Seven protons in the 0g9/2 shell with a 1/r repulsion: bounds on the lowest I = 9/2 level

Seven protons occupy one j = 9/2 orbit, a finite basis of 10 states. In MeV,
H = 2 n₀ + 1.73 n₂ + 1.56 n₄ + 1.48 n₆ + 1.5 n₈,
where n_J counts the pairs of angular momentum J = 0, 2, …, 8. The pair energies are the matrix elements of 1/r between oscillator orbitals, scaled and rounded. Bound E, the lowest of the two levels with total spin I = 9/2.

After allowing for any numerical error, bounds are rounded outwards (lower ones down, upper ones up), and the certificate's collected terms down. Gaps and percentages come from the printed numbers.

⟨H⟩ depends only on the mean n_J ≥ 0, so minimizing it under any conditions that every state obeys bounds E from below. There are 7·6/2 = 21 pairs, so E ≥ 21·1.48 = 31.08. Written as a sum over pairs, I² fixes X = 6 n₂ + 20 n₄ + 42 n₆ + 72 n₈ at I(I + 1) + 7·5·j(j + 1) = 99/4 + 3465/4 = 891. These sum rules give 31.0860, at n₆ = 207/10 and n₈ = 3/10.

The square of the rank-k multipole operator (k = 2, …, 9) can't be negative. Recoupled into pairs, it is G_k = 7 + 2 Σ R_k(J) n_J ≥ 0, with R_k(J) = −10{9/2 9/2 J; 9/2 9/2 k} (a 6j symbol). The three holes form pairs too. In a channel of w = 2J + 1 states, reordering the operators counts h_J = n_J + w(1 − 2·7/10) ≥ 0 of them, so n₀ ≥ 2/5, n₂ ≥ 2, n₄ ≥ 18/5, n₆ ≥ 26/5 and n₈ ≥ 34/5. With v particles unpaired (the seniority), the quasi-spin Casimir gives n₀ = (7 − v)(5 − v)/20. The levels divide into 1 with v = 1 and 1 with v = 3, so n₀ ≤ 6/5.

Of these 14 inequalities the minimum violates seven. Each step imposes the violated one that raises the bound most. Only the closest runners-up are named, and bounds come from the unrounded minima.
1. G₂ = 7 + (66 n₀ + 43 n₂ + n₄ − 32 n₆ − 12 n₈)/33 is −13.2 there. Imposing G₂ ≥ 0 gives E ≥ 31.9499, at n₄ ≈ 9.13, n₆ ≈ 4.88 and n₈ ≈ 6.99. In its place, n₈ ≥ 34/5 would give 31.9250, G₇ (which was −4.9) would give 31.7041 and n₂ ≥ 2 would give 31.6340.
2. Imposing n₂ ≥ 2 gives E ≥ 32.1046, at n₂ = 2, n₄ ≈ 4.97, n₆ = 169/22 and n₈ = 165/26. In its place, n₀ ≥ 2/5 would give 32.0690, G₈ (which was −1.8) would give 32.0671 and G₄ (which was −2.8) would give 32.0199.
3. Imposing n₀ ≥ 2/5 gives E ≥ 32.2237, at n₀ = 2/5, n₂ = 2, n₄ ≈ 3.91, n₆ ≈ 8.55 and n₈ ≈ 6.13. In its place, n₈ ≥ 34/5 would give 32.1632.
4. Imposing n₈ ≥ 34/5 gives E ≥ 32.3101, at n₀ = 2/5, n₂ = 2, n₄ ≈ 4.83, n₆ ≈ 6.97 and n₈ = 34/5.
Now all 14 hold, and G₂ is no longer tight. For a certificate, subtract the conditions with rounded multipliers, collect terms, and give all 21 pairs the lowest coefficient:
H ≥ H − 0.1191 h₂ − 0.3673 h₀ − 0.1291 h₈ + 0.003636 (X − 891)
≥ −1.976676 + 1.632700 n₀ + 1.632716 n₂ + 1.632720 n₄ + 1.632712 n₆ + 1.632692 n₈
≥ −1.976676 + 21·1.632692 ≥ 32.3098. The unrounded certificate, which isn't printed, proves the stronger 32.3101.
Leaving out one group at a time, the linear program falls to 32.0671 without the hole pairs, and can spare seniority, the even-rank G_k or the odd-rank G_k.

Trial states in this sector bound E from above. The one of seniority 1, with n_J ≈ 1.20, 2.25, 4.05, 5.85, 7.65, gives E ≤ 32.7436. One of greatest G₂, with n_J ≈ 1.15, 2.17, 4.46, 5.43, 7.78, gives E ≤ 32.7330. The best I = 9/2 vector in 7 determinants (10 ms), with n_J ≈ 0.40, 2.12, 4.77, 6.79, 6.91, gives E ≤ 32.3406. The best vector's excess of 0.0308 MeV over 32.3098 comes from the certificate's terms (multiplier times value in the unrounded state), led by 0.1191·0.122 for h₂ (47%), 0.1291·0.111 for h₈ (47%) and 0.3673·0.00412 for h₀ (5%).

For O of the form a†a†a† (T1) or a†a†a (T2), the three-body terms of O†O + OO† ≥ 0 cancel, which leaves 22 matrix conditions on the n_J, of size ≤ 5. Step 4 satisfies them all, so they gain nothing.
conditions | E ≥ | gap | time
sum rules | 31.0860 | 241% | <1 ms
linear program | 32.3101 | 5.9% | 1 ms
+ T1 | 32.3101 | 5.9% | 10 ms
+ T2 | 32.3101 | 5.9% | 40 ms
Gaps to the upper bound are shares of the 0.52 MeV spread of the pair energies. So 32.3101 ≤ E ≤ 32.3406 MeV, with the lower bound from the unrounded certificate.

Nearby spins have these numbers of levels, two lower bounds and upper bound.
I | levels | linear program | + T1, T2 | E ≤
3/2 | 1 | 32.3865 | 32.3865 | 32.3866
5/2 | 1 | 32.3683 | 32.3683 | 32.4677
7/2 | 1 | 32.3429 | 32.3429 | 32.6595
9/2 | 2 | 32.3101 | 32.3101 | 32.3406
11/2 | 1 | 32.2701 | 32.2701 | 32.4551
13/2 | 1 | 32.2229 | 32.2581 | 32.4770
15/2 | 1 | 32.2200 | 32.2472 | 32.2578
17/2 | 1 | 32.2313 | 32.2365 | 32.3141
The ground state lies at or below 32.2578. Run on all 9 possible spins, listed or not, the linear program leaves I = 13/2, 15/2 or 17/2 for it, the least bound among the rest being 32.2580 at I = 21/2. Adding T1 and T2 leaves I = 15/2 or 17/2, the least bound among the rest being 32.2580 at I = 21/2.